Delsarte–Yudin bounds for 144 particles on the sphere S²³ with the Coulomb repulsion 1/r

N = 144 classical particles lie on the unit sphere in ℝ²⁴, and r is the chord between two. The energy E sums 1/r over all 10296 pairs, and E₀ is its minimum.

Bounds are rounded outwards (lower ones down, upper ones up). Gaps come from the printed bounds, and shares of the gap are rounded so that they add up.

With t = x·y = 1 − r²/2, a pair has f(t) = 1/(2 − 2t)^(1/2). The zonal polynomials of S²³ are P₁ = t, P₂ = (24t² − 1)/23, P₃ = (26t³ − 3t)/23, P₄ = (728t⁴ − 156t² + 3)/575, … By the addition theorem, each structure factor S_k = 1 + (1/72) Σ_pairs P_k(t) is a sum of squares. For h = Σ c_k P_k,
E = 10368 c₀ − 72 h(1) + Σ_pairs (f − h) + 72 Σ_(k≥1) c_k S_k,
so E₀ ≥ 10368 c₀ − 72 h(1) if h ≤ f and c₁, c₂, … ≥ 0.

Where should h touch f? The uniform moments are ⟨t^j⟩ = 0, 1/24, 0, 1/208, … If S₁ to S_m vanished, a particle's 143 partners would have Σ t^j = 144⟨t^j⟩ − 1 = −1, 5, −1, −4/13, … up to j = m. Rule m, the Gauss or Radau quadrature for these sums, puts w partners at each root t of a polynomial. As f's derivatives are nonnegative, its Hermite interpolant there is an h ≤ f. Each has c_k ≥ 0, and proves E₀ ≥ 72 Σ w f. The last column is the rule's own 1 + Σ w P_(m+1)(t), which no real configuration can make negative. All entries are calculated from the unrounded t and w.
m | polynomial | t (w) | f(t) | lower bound | S_(m+1)
1 | 143t + 1 | −0.007 (143) | 0.7046 | 7255.0 | −5.2
2 | (t + 1)(71t − 2) | −1 (4.89), 0.028 (138.11) | 0.5000, 0.7173 | 7308.6 | −4.4
3 | 119t² + 23t − 4 | −0.304 (40.57), 0.111 (102.43) | 0.6192, 0.7498 | 7338.48 | 0.85
At m = 4 the rule needs w = −1.5 at t = −1. Rule 3 has S₅ = 1.3, S₆ = 1.0, S₇ = 0.92, S₈ = 1.0, S₉ = 1.0, and nothing negative up to k = 16, so by duality those degrees add nothing.

For an explicit h of degree 3, round the nodes to −0.3, −0.3, 0.1, 0.1 (doubled where h is tangent). Calculated unrounded and shown to 6 decimals, f's divided differences are
order 0: 0.620174, 0.620174, 0.745356, 0.745356
order 1: 0.238528, 0.312956, 0.414087
order 2: 0.186069, 0.252827
order 3: 0.166896
h = 0.620174 + 0.238528(t + 0.3) + 0.186069(t + 0.3)² + 0.166896(t + 0.3)²(t − 0.1)
= 0.706976 + 0.355176t + 0.269517t² + 0.166896t³
= 0.718206 + 0.374434 P₁ + 0.258287 P₂ + 0.147639 P₃.
Here f − h = (t + 0.3)²(t − 0.1)² f⁽⁴⁾(ξ)/24 ≥ 0, h(1) = 1.498566 and E₀ ≥ 7338.4.

The best of 61 numerical descents has, numerically, 144 inequivalent sites, with t from −0.499 to 0.259. Its verified energy gives 7338.48 ≤ E₀ ≤ 7339.86. Random positions average 7405.50, so the correlation energy (the amount that the upper bound saves) is 65.64. Relative to the correlation energy, the gap is 129% at degree 1, 48% at 2 and 2.1% at 3.

Of the remaining gap of 1.38, Σ (f − h) supplies 87.8% (all shares are uncertified, and from unrounded values). Here the trial's pairs are assigned to the relaxed optimum's nearest shell in t:
r | partners, relaxed | partners, trial | share of gap
1.334 | 102 | 105.13 | 57.7%
1.615 | 40.6 | 37.88 | 30.1%
The S_k supply 12.2%. Forbidding P_k at degree 3 adds the last column to the relative gap. A 0 means zero within the solvers' tolerance.
k | c_k | relaxed S_k | trial S_k | share of gap | loss
1 | 0.375 | 0 | 9.1×10⁻¹⁰ | under 0.1% | 1700%
2 | 0.260 | 0 | 0.00018 | 0.2% | 127%
3 | 0.150 | 0 | 0.015 | 12.0% | 45%

No slack term can exceed the gap, so a ground state has every r ≥ 0.35 (by interval bounds on the last f − h; the trial's least is 1.218) and S₁ ≤ 1.38/(72c₁) ≤ 0.052, or |Σx| ≤ 2.8.